A sum of squares for a Heisenberg magnet on a tree of nine sites

Site i has spin sᵢ and spin vector Sᵢ (ħ = 1). Enclose the lowest eigenvalue E₀ of
  (a) H = 5S₁·S₂ + 5S₂·S₃ + 3S₃·S₄ + 5S₃·S₅ + 5S₅·S₆ + 3S₆·S₇ + 5S₆·S₈ + 5S₈·S₉, with all spins 1/2
  (b) H = 2S₁·S₂ + S₂·S₃ + S₃·S₄ + S₃·S₅ + S₅·S₆ + S₆·S₇ + S₆·S₈ + 2S₈·S₉, with all spins 1/2

Bounds are rounded outwards (lower ones down, upper ones up). Percentages come from the rounded numbers as printed.

(a) The aim is to write the energy as a constant plus squares A†A, whose means cannot be negative. Write [i j] for 4Sᵢ·Sⱼ. For spins ½, [i j]² = 3 − 2[i j] and [i j][j k] + [j k][i j] = 2[i k]. H is unchanged by the site permutation (1 9)(2 8)(3 6)(4 7). Average the ground state over the group that this generates, and write ≃ between operators that then have equal means. Let K = 4H ≃ 10[1 2] + 10[2 3] + 6[3 4] + 10[3 5], and take
  A₁ = 9 + [6 8] + 3[8 9]
    A₁² = 111 + 16[6 8] + 36[8 9] + 6[6 9] ≃ 111 + 16[2 3] + 36[1 2] + 6[1 3]
  A₂ = 7 + [2 3] + [3 4] + 2[3 5]
    A₂² = 67 + 12[2 3] + 12[3 4] + 20[3 5] + 2[2 4] + 4[2 5] + 4[4 5]
Let W = A₁² + 2A₂², and compare it with the energy term by term:
operator | coefficient in W | in 4K
[1 2] | 36 | 40
[2 3] | 16 + 2·12 = 40 | 40
[3 4] | 2·12 = 24 | 24
[3 5] | 2·20 = 40 | 40
[1 3] | 6 | 0
[2 4] | 2·2 = 4 | 0
[2 5] | 2·4 = 8 | 0
[4 5] | 2·4 = 8 | 0
1 | 111 + 2·67 = 245 | 0
So 4K ≃ W − 245 + 4[1 2] − 6[1 3] − 4[2 4] − 8[2 5] − 8[4 5]. As ⟨W⟩ ≥ 0 and each bracket is −3 or 1, 4E₀ ≥ (−245 − 12 − 6 − 4 − 8 − 8)/4 = −283/4 = −70.75.

For an upper bound, take −2a + 2b + c + d, where a = (1,2)(3,4)(5,6)(8,9), b = (1,2)(3,5)(6,7)(8,9), c = (1,2)(3,5)(6,8)(7,9), d = (1,7)(2,3)(5,6)(8,9) are products of singlets (↑↓ − ↓↑)/√2, with the free spin up. Between two of them, Sᵢ·Sⱼ is −3/4 or 3/4 times the overlap if their bonds link i to j in an odd or even number of steps, and otherwise 0. So
  ⟨a|H|a⟩ = (3/4)(−5 − 3 − 5 − 5) = −27/2
  ⟨a|b⟩ = −1/4, ⟨a|H|b⟩ = (−3/16)(−5 − 3 − 5 − 5 − 3 − 5) = 39/8
  ⟨a|c⟩ = −1/8, ⟨a|H|c⟩ = (−3/32)(−5 − 3 − 5 − 5 − 3 − 5 − 5) = 93/32
  ⟨a|d⟩ = −1/4, ⟨a|H|d⟩ = (−3/16)(−5 − 5 − 3 − 5 − 5) = 69/16
  ⟨b|H|b⟩ = (3/4)(−5 − 5 − 3 − 5) = −27/2
  ⟨b|c⟩ = 1/2, ⟨b|H|c⟩ = (3/8)(−5 − 5 − 3 − 5 − 5) = −69/8
  ⟨b|d⟩ = 1/4, ⟨b|H|d⟩ = (3/16)(−5 − 5 − 5 − 5 − 3 − 5) = −21/4
  ⟨c|H|c⟩ = (3/4)(−5 − 5 − 5) = −45/4
  ⟨c|d⟩ = 1/8, ⟨c|H|d⟩ = (3/32)(−5 − 5 − 5 − 5 − 3 − 5 − 5) = −99/32
  ⟨d|H|d⟩ = (3/4)(−5 − 5 − 5) = −45/4
and ⟨H⟩ = [4·(−27/2) − 8·(39/8) − 4·(93/32) − 4·(69/16) + 4·(−27/2) + 4·(−69/8) + 4·(−21/4) − 45/4 + 2·(−99/32) − 45/4]/[4 − 8·(−1/4) − 4·(−1/8) − 4·(−1/4) + 4 + 4·(1/2) + 4·(1/4) + 1 + 2·(1/8) + 1] = −4161/268 ≤ −15.5261.

Hence −17.6875 ≤ E₀ ≤ −15.5261, a gap of 14% of the trial energy's depth below the spectrum's mean (at 0). Numerically (uncertified) E₀ ≈ −16.2475, so the lower bound has 67% of the slack.

(b) Average as before. Let K = 4H ≃ 4[1 2] + 2[2 3] + 2[3 4] + 2[3 5], and take
  A₁ = 4 + [5 6] + [6 7]
    A₁² = 22 + 6[5 6] + 6[6 7] + 2[5 7] ≃ 22 + 6[3 5] + 6[3 4] + 2[4 5]
  A₂ = 2[1 3] + [2 3]
    A₂² = 15 − 8[1 3] + 4[1 2] − 2[2 3]
  A₃ = 6 + 2[1 2] + [2 3]
    A₃² = 51 + 16[1 2] + 10[2 3] + 4[1 3]
Let W = 3A₁² + A₂² + 2A₃²:
operator | in W | in 9K
[1 2] | 4 + 2·16 = 36 | 36
[2 3] | −2 + 2·10 = 18 | 18
[3 4] | 3·6 = 18 | 18
[3 5] | 3·6 = 18 | 18
[4 5] | 3·2 = 6 | 0
[1 3] | −8 + 2·4 = 0 | 0
1 | 3·22 + 15 + 2·51 = 183 | 0
So 9K ≃ W − 183 − 6[4 5]. Thus 4E₀ ≥ (−183 − 6)/9 = −21.

For an upper bound, take a − b − c, where a = (1,2)(3,4)(5,6)(8,9), b = (1,2)(3,5)(6,7)(8,9), c = (1,2)(3,4)(6,7)(8,9). So
  ⟨a|H|a⟩ = (3/4)(−2 − 1 − 1 − 2) = −9/2
  ⟨a|b⟩ = −1/4, ⟨a|H|b⟩ = (−3/16)(−2 − 1 − 1 − 1 − 1 − 2) = 3/2
  ⟨a|c⟩ = −1/2, ⟨a|H|c⟩ = (−3/8)(−2 − 1 − 1 − 1 − 2) = 21/8
  ⟨b|H|b⟩ = (3/4)(−2 − 1 − 1 − 2) = −9/2
  ⟨b|c⟩ = 1/2, ⟨b|H|c⟩ = (3/8)(−2 − 1 − 1 − 1 − 2) = −21/8
  ⟨c|H|c⟩ = (3/4)(−2 − 1 − 1 − 2) = −9/2
and ⟨H⟩ = [−9/2 − 2·(3/2) − 2·(21/8) − 9/2 + 2·(−21/8) − 9/2]/[1 − 2·(−1/4) − 2·(−1/2) + 1 + 2·(1/2) + 1] = −54/11 ≤ −4.9090.

Hence −5.25 ≤ E₀ ≤ −4.9090, a gap of 6.9% of the trial energy's depth below the spectrum's mean (at 0). Numerically E₀ ≈ −5.0639, so the lower bound has 55% of the slack.